Temple's inequality for a cosh-type well in four-dimensional hyperbolic space

A particle in four-dimensional hyperbolic space of curvature −1 has H = −∇² + V with V = 2 cosh⁴r − 10 sech²r + 4 sech⁴r (ħ²/2m = 1), where r is the distance from a fixed point. E₀ is its lowest energy. Enclose E₀ from the mean and variance of H in simple states, with a proved bound on the next level.

Bounds are rounded outwards (lower ones down, upper ones up), and energy variances are rounded up. Gaps and percentages come from the rounded numbers as printed.

The ground state has no node, so work among radial states. Here ∇²ψ = ψ″ + 3ψ′ coth r, with weight sinh³r. Put y = sech²r ∈ (0, 1], so that y′ = −2y tanh r, tanh²r = 1 − y and V = 2/y² − 10y + 4y².

Let E₁ be the next level in this sector. The Pöschl–Teller potential V₀ = −42y has levels eₙ = 9/4 − (9/2 − 2n)² for n < 9/4, and a continuum from 9/4. Since
  y²(V − V₀ − 199/8) = 2 − 199y²/8 + 32y³ + 4y⁴ = y(y − 1/2)²(36 + 4y) + (81/8)(y − 4/9)² ≥ 0
min–max gives E₁ ≥ −4 + 199/8 = 167/8.

If E₁ ≥ ρ, then (H − E₀)(H − ρ) ≥ 0, so a state of mean energy η < ρ and variance σ² gives Temple's bounds η − σ²/(ρ − η) ≤ E₀ ≤ η. Take ρ = 167/8.

For ψ = φ = (sech r)^(13/2), (H + 91/4)ψ = (2/y² + 155y/4 + 4y²)φ. Averaging over the normalized φ², ⟨yⁿ⁺¹⟩/⟨yⁿ⟩ = (n + 5)/(n + 7), so ⟨1/y⁴⟩ = 15, ⟨1/y²⟩ = 5/2, ⟨1/y⟩ = 3/2, ⟨y⟩ = 5/7, ⟨y²⟩ = 15/28, ⟨y³⟩ = 5/12 and ⟨y⁴⟩ = 1/3. Then
  (ψ, (H + 91/4)ψ) = ⟨2/y² + 155y/4 + 4y²⟩ = 5 + 775/28 + 15/7 = 975/28
  ‖(H + 91/4)ψ‖² = ⟨4/y⁴ + 155/y + 16 + 24025y²/16 + 310y³ + 16y⁴⟩ = 60 + 465/2 + 16 + 360375/448 + 775/6 + 16/3 = 558839/448
so η = −91/4 + 975/28 = 169/14 and σ² = 558839/448 − (975/28)² < 34.9. Thus E₀ ≥ 169/14 − 34.9/(167/8 − 169/14) > 8.1.

So 8.1 ≤ E₀ ≤ 12.1, a gap of 26% of the zero-point energy (15.2). Numerically (uncertified) E₀ ≈ 11.21. On the same scale the lower bound misses it by 20%, and the upper by 5.9%. With the numerical E₁ ≈ 29.58 for ρ, this state would give about 10.08 (uncertified).